Is there a complete gap above band 1 of a face-centred cubic lattice with space group F4̄3m?

An atom in the infinite continuum has H = −∇² + V with

V = −10 cos x cos y cos z − 3 (sin 3x sin y sin z + cyclic).

Lengths are in units of a/2π and energies of (2πħ/a)²/2m, for a cube of side a. Reciprocal vectors G = (h, j, l) have integer entries that are all even or all odd, and |G|² = h² + j² + l². Bound Δ = min E₂(k) − max E₁(k), over the whole Brillouin zone of the primitive cell. “+ cyclic” adds the two images, under x → y → z → x, of all the terms before it in its sum.

Bounds are rounded outwards (lower ones down, upper ones up), and squared distances are rounded up. Percentages and bounds on Δ come from the printed numbers, unless marked “before rounding” or “by slope”.

Term by term V ≥ −(10×1 + 3×3) = −19, and subdividing the cell proves V ≥ v = −10.1. Treated as separate oscillators (uncertified), the wells give Δ ≈ 4.5.

well at (in units of π) | per primitive cell | V | curvatures κ | quanta √(2κ) | lowest level
(0, 0, 0) | 1 | −10.0 | 10.0, 10.0, 10.0 | 4.47, 4.47, 4.47 | −3.3
(1/2, 1/2, 3/2) | 1 | −9.0 | 33.0, 33.0, 33.0 | 8.12, 8.12, 8.12 | 3.2

Symmetry and time reversal leave 1/48 of the zone, a polyhedron with corners Γ = (0, 0, 0), L = (1/2, 1/2, 1/2), X = (1, 0, 0), U = (1, 1/4, 1/4), K = (3/4, 3/4, 0) and W = (1, 1/2, 0), where |k|² ≤ 5/4. Plane waves up to a cutoff give upper bounds. On the rest H(k) ≥ d(G) = (|G| − |k|max)² − 10.1. If every d exceeds −0.5, subtracting Σ V|G⟩⟨G|V/(d + 0.5) over them (Schur) gives a lower matrix, whose levels below −0.5 are lower bounds at every k. Where a coarse search puts the edges, the two matrices give:

G² up to | waves | least d | E₁ at W | E₂ at X
8 | 27 | (√11 − 1.12)² − 10.1 ≈ −5.3 | ≤ −3.31, no lower bound | ≤ 0.16, no lower bound
16 | 65 | (√19 − 1.12)² − 10.1 ≈ 0.4 | [−6.93, −3.89] | [−4.77, −0.82]
27 | 169 | (√32 − 1.12)² − 10.1 ≈ 10.5 | [−4.007, −3.994] | [−0.971, −0.954]
40 | 283 | (√43 − 1.12)² − 10.1 ≈ 19.5 | [−4.0008, −3.9992] | [−0.9636, −0.9603]

With 283 waves, the symmetry points and corners show that Δ ≤ −0.96 + 4.01 = 3.05:

k | levels for V = 0 | E₁ | E₂
Γ | 0, 3 (×8) | [−4.05, −4.04] | [−0.57, −0.56]
L | 3/4 (×2) | [−4.02, −4.01] | [−0.94, −0.93]
X | 1 (×2) | [−4.01, −3.99] | [−0.97, −0.96]
W | 5/4 (×4) | [−4.01, −3.99] | [−0.90, −0.89]
U | 9/8 (×3) | [−4.01, −4.00] | [−0.92, −0.91]

In between, use that H(k) − |k|² is affine in k. Cut the domain into eight cells and freeze the lowest state of each centre. Its energy is at least E₁ and convex in k, so the corners prove E₁ ≤ −3.70:

corners (worst 6 cells) | top Ritz value there
Γ, L, U, (1/2, 1/4, 0) | −3.70, −3.84, −3.73, −3.98
Γ, X, (1/2, 1/8, 1/8), (1/2, 1/4, 0) | −3.79, −3.72, −4.01, −3.99
Γ, L, (3/8, 3/8, 0), (1/2, 1/4, 0) | −3.83, −3.79, −3.99, −3.97
(1/2, 1/4, 0), L, K, W | −3.89, −3.83, −3.91, −3.88
(1/2, 1/4, 0), L, U, W | −3.89, −3.83, −3.91, −3.88
(3/8, 3/8, 0), L, K, (1/2, 1/4, 0) | −3.96, −3.86, −3.85, −3.95

For E₂, cut the domain afresh, and in each cell add to the lower matrix a large multiple of the projector on the centre's lowest state. That has rank one, so the least eigenvalue μ is still at most E₂. For any point c, μ − |k − c|² is concave in k, so its least value at the corners bounds the whole cell. With rounded entries this gives E₂ ≥ −1.28:

corners (worst 6 cells) | μ there | c | squared distance to c | least difference
Γ, X, (1/2, 1/8, 1/8), (1/2, 1/4, 0) | −0.78, −1.19, −0.82, −0.83 | (0.7, 0, 0) | 0.49, 0.09, 0.08, 0.11 | −1.28
Γ, L, K, (1/2, 1/4, 0) | −0.86, −1.05, −1.05, −0.83 | (0.44, 0.44, 0.06) | 0.40, 0.21, 0.20, 0.05 | −1.26
Γ, L, (1/2, 1/8, 1/8), (1/2, 1/4, 0) | −0.75, −1.12, −0.83, −0.84 | (0.37, 0.37, 0.37) | 0.42, 0.06, 0.14, 0.17 | −1.18
(1/2, 1/8, 1/8), L, U, (1/2, 1/4, 0) | −0.85, −1.00, −1.04, −0.85 | (0.78, 0.36, 0.36) | 0.19, 0.12, 0.08, 0.23 | −1.12
(1/2, 1/4, 0), L, K, W | −0.91, −0.96, −0.94, −0.97 | (0.75, 0.49, 0.24) | 0.18, 0.14, 0.13, 0.13 | −1.10
(1/2, 1/4, 0), L, U, W | −0.92, −0.96, −0.98, −0.96 | (0.75, 0.46, 0.25) | 0.17, 0.13, 0.11, 0.13 | −1.09

Conversely, E₁ ≥ −4.0008 at W and E₂ ≤ −0.9603 at X, so Δ ≤ 3.0405. The slack is the distance to that, as a share of its size. Now bisect the worst cell repeatedly, each half keeping its parent's bound if that is better. Here the corner values and distances aren't rounded. For comparison, the last column uses only that √(E + 10.1) has slope at most 1 in k, with at least as many cells.

cells | max E₁ ≤ | min E₂ ≥ | Δ ≥ | slack | time | Δ ≥, by slope
3 + 3 | −3.43 | −1.33 | 2.10 | 31% | 0.5 s | −5.44
8 + 8 | −3.70 | −1.28 | 2.42 | 20% | 1.5 s | −3.33
40 + 40 | −3.91 | −1.01 | 2.90 | 4.6% | 9.4 s | −0.32
200 + 200 | −3.979 | −0.964 | 3.015 | 0.84% | 51 s | 1.27
800 + 200 | −3.993 | −0.964 | 3.029 | 0.38% | 74 s | 1.97

So 3.029 ≤ Δ ≤ 3.0405, and the gap is complete. Before rounding, the cutoff's uncertainty in the two levels behind the upper bound makes up 47% of this interval. The cells that could still hold the edges are too spread out to locate them. The oscillator estimate is about 1.5 times the gap.

The same proof at other depths gives:

V scaled by | max E₁ | min E₂ | Δ
0.25 | [0.37, 0.38] | [0.82, 0.84] | [0.44, 0.47]
0.5 | [−0.89, −0.87] | [0.54, 0.55] | [1.41, 1.44]
0.75 | [−2.37, −2.35] | [−0.07, −0.06] | [2.28, 2.31]
1 | [−4.0008, −3.993] | [−0.964, −0.9603] | [3.029, 3.0405]